Weighted clusters for the spin-1/2 J–Q model on a five-coordinated trigonal net, J = (1, 0.5, 0.3), Q = 5

Spins 1/2 sit on an infinite five-coordinated trigonal net. Its 3D cell has six sites (A1 to A6), and A4(1,1,0) is A4 shifted by (1,1,0) cells. Each cell's 15 bonds form three symmetry classes:
class 1, J₁ = 1: A1–A4, A1–A4(1,1,0), A2–A3, A2–A3(1,0,0), A5–A6, A5–A6(0,1,0) (making chains)
class 2, J₂ = 0.5: A1–A3(1,0,0), A1–A5(1,0,1), A2–A4, A2–A6, A3–A5, A4–A6(0,0,1) (making chains)
class 3, J₃ = 0.3: A1–A2, A3–A6, A4–A5(0,−1,1) (making dimers)
H = Σ J Sᵢ·Sⱼ − Q Σ R counts each bond once, with Q = 5 and ħ = 1. Each cell has a term R on the rings A1–A3(1,0,0)–A2–A4, A1–A4(1,1,0)–A6(1,1,1)–A5(1,0,1) and A2–A3–A5–A6. On a ring 1–2–3–4, R = Π₁₂Π₃₄ + Π₁₄Π₂₃, with the singlet projector Πᵢⱼ = 1/4 − Sᵢ·Sⱼ. Bound the ground-state energy per site, e.

Bounds are rounded outwards (lower ones down, upper ones up). Gaps and percentages come from the printed numbers.

Let c₁, c₂, c₃ be the means of ⟨S·S⟩ over each class and r that of ⟨R⟩ over the rings. Then e = c₁ + 0.5 c₂ + 0.15 c₃ − 2.5 r. One bond has S·S = −3/4, 1/4 at total spin 0, 1, with levels −0.75, 0.25 in class 1; −0.375, 0.125 in class 2; −0.225, 0.075 in class 3. R lies between 0 and 3/2. Term by term, e ≥ −0.75 − 0.375 − (1/2) × 0.225 − (1/2) × 7.5 = −4.9875.

Any state bounds e from above. These repeat a unit along the given cell vectors, perhaps with commuting or disjoint gates on top, so that interval arithmetic can evaluate them on the infinite lattice.
optimized unit | repeated by | e ≤
twelve unentangled spins | (1,0,0) (0,1,0) (0,0,2) | −1.5875 + 10⁻⁶
one 12-site cluster | (1,0,0) (0,1,0) (0,0,2) | −2.4009
one 12-site cluster joined by three 4-site gates | (1,0,0) (0,1,0) (0,0,2) | −2.4010

For Anderson's cluster bound, spread one cell's total couplings, 6 for c₁, 3 for c₂, 0.9 for c₃ and −15 for r, over the matching terms in a cluster, to make an operator W. Averaged over its symmetry copies, ⟨W⟩ = 6e in the ground state, so e ≥ λ/6 for its lowest eigenvalue λ. The weights can be tuned, and other terms added with weights that cancel over equivalent places, since neither changes that average. These are five of 46 clusters tried with tuned weights, each the best trade-off of bound and simplicity in its size range, except IV, picked as a weaker contrast:
I, A1 with its five neighbours: A1, A2, A3(1,0,0), A5(1,0,1), A4(1,1,0), A4
II, A1 with its five neighbours and two further sites: A1, A2, A3(1,0,0), A5(1,0,1), A4(1,1,0), A4, A6(1,1,1), A2(1,0,0)
III, A1 with its five neighbours and five further sites: A1, A2, A3(1,0,0), A5(1,0,1), A4(1,1,0), A4, A5(1,0,0), A6(1,0,0), A2(1,0,0), A6(1,1,1), A6(1,0,1)
IV, a hexagon with six of its twelve neighbours: A1, A4, A6(0,0,1), A2(0,0,1), A3(1,0,1), A5(1,0,1), A5(0,−1,1), A6(1,0,1), A3(0,0,1), A4(1,1,0), A5(0,0,1), A6(1,1,1)
V, a triangle with its eight neighbours and two further sites: A1, A2, A4, A3(1,0,0), A6, A3, A6(0,0,1), A5(0,−1,1), A1(−1,−1,0), A5(1,0,1), A4(1,1,0), A6(1,1,1), A5

The table has certified lower bounds on e, with the number of free weights in brackets. The gap is from a row's best bound to the best trial state's energy, relative to 2.0885, that state's depth below the infinite-temperature energy −0.3125.
cluster | sites | bonds by class | equal weights | tuned weights | added pair terms | added four-site terms | gap | seconds
I | 6 | 3+3+2 | −4.2960 | −2.9527 (5) | none free | none free | 26% | <0.1
II | 8 | 5+4+2 | −3.3977 | −2.8110 (9) | −2.7754 (13) | −2.7725 (28) | 18% | 0.3
III | 11 | 7+6+3 | −3.4268 | −2.7763 (15) | −2.7561 (35) | not run | 17% | 4
IV | 12 | 8+6+4 | −4.2093 | −2.9343 (6) | −2.9163 (12) | not run | 25% | 1
V | 13 | 8+8+4 | −3.5065 | −2.7577 (20) | −2.7358 (44) | not run | 16% | 17
On V, tuned weights close 68% of the gap from −3.5065 and added pair terms 2.0%. The 11 sites of III beat the 12 of IV by 0.1602.

Number the sites of II from 1 to 8. Each row's terms share its weight evenly.
for | terms | equal weight | mean in a ground state of that W | tuned weight
c₁ | 1–5 | 1.2 | −0.380 | 8.34
c₁ | 1–6 | 1.2 | −0.323 | 6.91
c₁ | 2–3 | 1.2 | −0.481 | −4.94
c₁ | 3–8 | 1.2 | −0.381 | 0.33
c₁ | 4–7 | 1.2 | −0.541 | −4.64
c₂ | 1–3 | 0.75 | −0.313 | 5.23
c₂ | 1–4 | 0.75 | −0.325 | 6.89
c₂ | 2–6 | 0.75 | −0.517 | −4.92
c₂ | 5–7 | 0.75 | −0.456 | −4.2
c₃ | 1–2 | 0.45 | 0.165 | −2.14
c₃ | 4–5 | 0.45 | 0.248 | 3.04
r | 1–3–2–6 | −7.5 | 1.081 | −7.85
r | 1–5–7–4 | −7.5 | 1.163 | −7.15
Equal weights let c₁ be −0.541 on 4–7 but −0.323 on the equivalent 1–6. Tuning gives these two terms the weights −4.6 and 6.9, and both means become −0.368 in a mixture of the tuned W's lowest states. For total Sᶻ = 0, 1, 2, 3, 4, W's lowest levels are −16.8681, −16.8662, −16.6969, −13.5013, 2.4750. With these rounded weights, interval Cholesky factorization proves W ≥ −16.8681, so e ≥ −2.8114. The table's −2.8110 comes from a separate certificate, with the weights tuned to seven decimals.

That optimum still tells apart operators that the lattice makes equivalent. Added terms equalize the set below, the best of up to four tried, using one of the four further free weights.
added terms | mean beforehand | weight
S·S on 1–7 | 0.159 | −2.92
S·S on 3–6 | 0.247 | 2.92
The 13 earlier weights are now 8.17, 8.14, −5.08, 0, −5.23, 6.24, 6.25, −4.65, −4.84, −2.08, 2.98, −7.51, −7.49. With this rounding, W ≥ −16.6539, so e ≥ −2.7757, a gain of 0.0357. The table's −2.7754 comes from a separate certificate, with all 13 free weights tuned to seven decimals.

The best lower bound is the table's entry for V with added pair terms, whose certificate isn't printed. So −2.7358 ≤ e ≤ −2.4010, which is 0.8135 to 1.1483 below the unentangled state's −1.5875. Diagonalizing 18 sites with periods (1,1,−1) (1,0,1) (0,1,1) gives an uncertified −2.4192.
uncertified mean | optimum of cluster V | best trial state | difference × coefficient in e
c₁ | −0.3593 | −0.2783 | 0.0810
c₂ | −0.2858 | −0.2255 | 0.0302
c₃ | 0.1496 | 0.1224 | −0.0041
r | 0.9024 | 0.8114 | 0.2275
The last column adds up to 0.3346, which differs from cluster V's gap of 0.3348 owing to rounding.

Retuning cluster V, without added terms, at other values of Q gives these bounds, beside its uncertified means:
Q | e ≥ | c₁ | c₂ | c₃ | r
2 | −1.4034 | −0.40 | −0.27 | 0.15 | 0.89
3 | −1.8522 | −0.38 | −0.28 | 0.15 | 0.90
4 | −2.3041 | −0.37 | −0.29 | 0.15 | 0.91
6 | −3.2122 | −0.36 | −0.30 | 0.15 | 0.91
7 | −3.6674 | −0.35 | −0.30 | 0.15 | 0.91
9 | −4.5789 | −0.35 | −0.30 | 0.15 | 0.91
Used as a trial state at another Q, the original ground state has energy e + (−0.5 r)(Q − 5), which can't be below that row's bound. Since e ≤ −2.4010, Q = 9 gives r ≤ (−4.5789 + 2.4010)/(−2) ≤ 1.089 and Q = 2 gives r ≥ (−1.4034 + 2.4010)/1.5 ≥ 0.665.